Sharing the kinetic energy among the terms of the potential −0.25/r + 10r² + r³

In the continuum in three dimensions, H = −∇² + V(r) (ħ = 1, mass ½), with V(r) = −0.25/r + 10r² + r³. Bound the lowest level E for ℓ = 1, ℓ = 3 and ℓ = 5 by splitting H into three one-term problems. Errors, in brackets, are relative to the kinetic energy.

Bounds are rounded outwards (lower ones down, upper ones up), and the scaled levels ε are rounded down. Errors come from the printed numbers.

Give each term a share x of T = −∇². The lowest level of a sum is at least the sum of the lowest levels, which by scaling are 0.0625ε/x for −0.25/r, √10 √x ε for 10r² and x^(3/5) ε for r³. Each ε is the level for coefficients of unit size. It depends on λ, where the centrifugal term is (λ² − ¼)/r². For −1/r, ε = −1/(1 + 2λ)². For r², ε = 2 + 2λ. Validated node counts bound ε from below in the other cases. The best shares make ⟨T⟩ equal in the pieces' own ground states. Next, λ²/r² can have its own shares y, so that a piece's kinetic part is proportional to x(−d²/dr² − 1/(4r²)) + yλ²/r², and its own λ is λ√(y/x). The best y make the pieces agree on ⟨1/r²⟩ too. Moments are uncertified, as is a piece's slack, which is its energy in the true state minus its lowest level. Errors are measured from the middle of the true level's interval.

For ℓ = 1, λ = 1.5, and the true level has 16.225582 < E < 16.225583, ⟨T⟩ ≈ 8.55 and ⟨1/r²⟩ ≈ 2.28. With ε = −0.0625, 5 and 6.19185, equal shares give −0.0117 + 9.1287 + 3.2029, or E ≥ 12.31 (46%), and ⟨T⟩ ≈ 0.0352, 13.7 and 5.77. Shares 0.0214, 0.8546 and 0.124 give −0.1825 + 14.6168 + 1.7696, or E ≥ 16.203 (0.26%), with ⟨T⟩ ≈ 8.53, 8.55 and 8.56, and ⟨1/r²⟩ ≈ 2.84, 2.28 and 2.20. With both kinds of share:
term | x | y | own λ | ε | level | ⟨1/r²⟩ | share of slack
−0.25/r | 0.0073 | 0.0292 | 3.0000 | −1/49 | −0.17473 | 2.28 | 51%
10r² | 0.8527 | 0.8548 | 1.5018 | 5.00369 | 14.61129 | 2.28 | 5%
r³ | 0.14 | 0.116 | 1.3654 | 5.80884 | 1.78553 | 2.28 | 44%
This sums to E ≥ 16.2220 (0.042%), so y removes 84% of the error. The radial function r exp(−½(r/b)²) has ⟨H⟩ ≈ 2.5/b² − 0.188063/b + 25b² + 4.513517b³. At b = 0.541 that is 8.541723 − 0.347621 + 7.317025 + 0.714672, so E ≤ 16.22580 (0.0025%).

For ℓ = 3, λ = 3.5, and the true level has 29.938088 < E < 29.938089, ⟨T⟩ ≈ 15.5 and ⟨1/r²⟩ ≈ 0.984. With ε = −0.015625, 9 and 12.2734, equal shares give −0.003 + 16.43 + 6.35, or E ≥ 22.7 (47%), and ⟨T⟩ ≈ 0.00879, 24.6 and 11.4. Shares 0.00793, 0.83807 and 0.154 give −0.12315 + 26.05449 + 3.99464, or E ≥ 29.925 (0.084%), with ⟨T⟩ ≈ 15.5, 15.5 and 15.6, and ⟨1/r²⟩ ≈ 1.11, 0.987 and 0.965. With both kinds of share:
term | x | y | own λ | ε | level | ⟨1/r²⟩
−0.25/r | 0.0023 | 0.00928 | 7.0304 | −0.00440867 | −0.11980 | 0.984
10r² | 0.8177 | 0.84272 | 3.5531 | 9.10628 | 26.03982 | 0.984
r³ | 0.18 | 0.148 | 3.1737 | 11.2375 | 4.01637 | 0.986
This sums to E ≥ 29.9363 (0.012%), so y removes 86% of the error. The radial function r³ exp(−½(r/b)²) has ⟨H⟩ ≈ 4.5/b² − 0.1289576/b + 45b² + 10.3166095b³. At b = 0.538 that is 15.547049 − 0.239698 + 13.024980 + 1.606511, so E ≤ 29.93885 (0.0049%).

For ℓ = 5, λ = 5.5, and the true level has 43.79884 < E < 43.79885, ⟨T⟩ ≈ 22.7 and ⟨1/r²⟩ ≈ 0.634. With ε = −1/144, 13 and 18.9161, equal shares give −0.001 + 23.73 + 9.78, or E ≥ 33.5 (45%), and ⟨T⟩ ≈ 0.00391, 35.6 and 17.6. Shares 0.00437, 0.81863 and 0.177 give −0.0993 + 37.1952 + 6.6929, or E ≥ 43.788 (0.048%), with ⟨T⟩ ≈ 22.7, 22.7 and 22.7, and ⟨1/r²⟩ ≈ 0.689, 0.635 and 0.624. With both kinds of share:
term | x | y | own λ | ε | level | ⟨1/r²⟩
−0.25/r | 0.0012 | 0.00486 | 11.069 | −0.00186803 | −0.09729 | 0.633
10r² | 0.7988 | 0.82314 | 5.5832 | 13.1663 | 37.21198 | 0.634
r³ | 0.2 | 0.172 | 5.1005 | 17.5525 | 6.68278 | 0.633
This sums to E ≥ 43.7974 (0.0064%), so y removes 87% of the error. The radial function r⁵ exp(−½(r/b)²) has ⟨H⟩ ≈ 6.5/b² − 0.1042082/b + 65b² + 17.50697b³. At b = 0.535 that is 22.709407 − 0.194782 + 18.604625 + 2.680849, so E ≤ 43.8001 (0.0055%).